Sturmian bounds for He₃H₂⁷⁺ as a piece of the diamond lattice

Nuclei 1–5, of charges 2, 2, 2, 1, 1, are fixed at (0,0,0), (1,1,1), (2,2,0), (3,3,1) and (4,4,0), in units of 0.8/√3. An electron in ℝ³, at distances r₁, …, r₅ from them, has H = −½Δ − 2/r₁ − 2/r₂ − 2/r₃ − 1/r₄ − 1/r₅ in atomic units. We enclose its ground energy E.

Bounds are rounded outwards (lower ones down, upper ones up), and the ratios Mv/v up for E's lower bound and down for its upper one. Gaps and percentages of −E come from the printed bounds.

The point group is Cs, and no two sites are equivalent. The table gives the distances Rᵢⱼ, the potential of the other charges Zⱼ, and ⟨H⟩ (rounded up) in each nucleus's own 1s orbital. Distances, overlaps and matrices are shown rounded, but used unrounded.
site | to 1 | to 2 | to 3 | to 4 | to 5 | Σ Zⱼ/Rᵢⱼ | 1s energy
1 | 0 | 0.8 | 1.31 | 2.01 | 2.61 | 4.91 | −6.61
2 | 0.8 | 0 | 0.8 | 1.31 | 2.01 | 6.26 | −7.71
3 | 1.31 | 0.8 | 0 | 0.8 | 1.31 | 6.05 | −7.60
4 | 2.01 | 1.31 | 0.8 | 0 | 0.8 | 6.27 | −5.09
5 | 2.61 | 2.01 | 1.31 | 0.8 | 0 | 4.54 | −4.25
Site 2 gives E ≤ −7.71, and merging all 8 units of charge gives E ≥ −32.

In the inner product of −½Δ + k²/2, k/rᵢ = Σₙ Pᵢₙ/n, where Pᵢₙ projects on the n² Sturmians of shell n about site i (hydrogen orbitals, all with exponent k). So H ≥ −k²/2 exactly when K = Σ ZᵢPᵢₙ/n is at most k (Birman–Schwinger). Past shell N, replacing 1/n by 1/(N+1) raises K and gives a lower bound on E, while replacing it by 0 gives an upper bound. As Σₙ Pᵢₙ = 1, either leaves a finite matrix.

For N = 1, K ≤ 4 + ½Σ ZᵢPᵢ₁, and that sum's nonzero eigenvalues are those of Mᵢⱼ = S(Rᵢⱼ)Zⱼ, with the overlap S(R) = (1+kR)e^(−kR). For a positive v, the top one lies between the least and greatest (Mv)ᵢ/vᵢ (Collatz–Wielandt). At k = 5.2, S(0.8) = 0.081, S(1.31) = 0.0087 and the rest are under 0.0005. Here are M and a v:
M | 1 | 2 | 3 | 4 | 5 | v | Mv/v
1 | 2 | 0.161 | 0.017 | <0.001 | <0.001 | 1 | 2.179
2 | 0.161 | 2 | 0.161 | 0.009 | <0.001 | 1 | 2.332
3 | 0.017 | 0.161 | 2 | 0.081 | 0.009 | 1 | 2.268
4 | 0.001 | 0.017 | 0.161 | 1 | 0.081 | 1 | 1.260
5 | <0.001 | 0.001 | 0.017 | 0.081 | 1 | 1 | 1.099
So K ≤ 4 + 2.332/2 ≤ 5.2, and E ≥ −13.52.
For the upper bound, K ≥ Σ ZᵢPᵢ₁. At k = 3, S(0.8) = 0.308, S(1.31) = 0.098, S(2.01) = 0.017 and S(2.61) = 0.0035. Here are M and a v:
M | 1 | 2 | 3 | 4 | 5 | v | Mv/v
1 | 2 | 0.617 | 0.195 | 0.017 | 0.003 | 6 | 3.059
2 | 0.617 | 2 | 0.617 | 0.098 | 0.017 | 8 | 3.041
3 | 0.195 | 0.617 | 2 | 0.308 | 0.098 | 7 | 3.018
4 | 0.034 | 0.195 | 0.617 | 1 | 0.308 | 3 | 3.130
5 | 0.007 | 0.034 | 0.195 | 0.308 | 1 | 1 | 3.602
So K reaches 3.018 ≥ 3, and E ≤ −4.5.

More shells, with k tuned, give these bounds in interval arithmetic. Only functions invariant under Cs are needed, as the ground state is positive.
N | functions | tail 8/(N+1) | lower | upper | gap/(−E) | time
1 | 5 | 4 | −13.2 | −4.5 | 102% | 20 ms
2 | 20 | 8/3 | −9.73 | −6.41 | 39% | 20 ms
3 | 50 | 2 | −8.96 | −7.56 | 16% | 20 ms
4 | 100 | 8/5 | −8.74 | −8.12 | 7.2% | 30 ms
6 | 280 | 8/7 | −8.63 | −8.47 | 1.9% | 70 ms
8 | 600 | 8/9 | −8.599 | −8.539 | 0.70% | 0.4 s
12 | 1820 | 8/13 | −8.586 | −8.566 | 0.23% | 4.1 s
From N = 8 to 12 the gap falls like N^−2.7. The upper bound passes site 2's −7.71 by N = 4. An uncertified Ritz calculation in 278 Gaussians gives −8.579.

A cut only misprices the weight beyond it. Here, uncertified, are the N = 12 trial state's weights ⟨Pᵢₙ⟩ in percent, the Gaussians' ⟨1/rᵢ⟩ = −∂E/∂Zᵢ, and the same derivative of the N = 2 lower bound.
site | n=1 | 2 | 3 | 4 | 5 | 6 | 7 | n>7 | ⟨1/rᵢ⟩ | at N=2
1 | 14.3 | 26.3 | 32.1 | 16.9 | 5.1 | 1.9 | 0.9 | 2.5 | 1.23 | 1.81
2 | 50.9 | 32.7 | 11.2 | 3.0 | 0.8 | 0.4 | 0.2 | 0.8 | 2.01 | 2.55
3 | 39.1 | 32.4 | 19.2 | 5.5 | 1.5 | 0.7 | 0.4 | 1.2 | 1.77 | 2.05
4 | 4.4 | 17.8 | 32.4 | 25.3 | 10.3 | 3.9 | 1.9 | 4.0 | 0.937 | 1.26
5 | 0.3 | 2.4 | 10.5 | 23.2 | 26.5 | 17.1 | 7.9 | 12.1 | 0.589 | 1.16
So ⟨−½Δ⟩ ≈ −8.579 + 2×1.23 + 2×2.01 + 2×1.77 + 0.937 + 0.589 ≈ 3.0. Cutting only some sites from 8 shells to 2 drops the lower bound from −8.599 to −8.981 for {5} (4.5% of −E), −8.830 for {1} (2.7%), −8.775 for {4} (2.1%), −8.688 for {3} (1.0%) and −8.649 for {2} (0.58%).

Multiplying every length by t, at N = 8, with the nuclear repulsion U ≥ 22.62/t:
t | E | gap/(−E) | E + U at least
0.25 | [−18.726, −18.707] | 0.10% | 71.7
0.5 | [−13.155, −13.125] | 0.23% | 32.0
0.75 | [−10.329, −10.285] | 0.43% | 19.8
1 | [−8.599, −8.539] | 0.70% | 14.0
1.25 | [−7.428, −7.347] | 1.1% | 10.6
1.5 | [−6.59, −6.47] | 1.9% | 8.49
2 | [−5.46, −5.28] | 3.4% | 5.85
E rises with t (Lieb–Simon), so each row's lower bound holds out to the next, starting from −32 at t = 0. That keeps E + U above He⁺'s −2 for all t ≤ 2.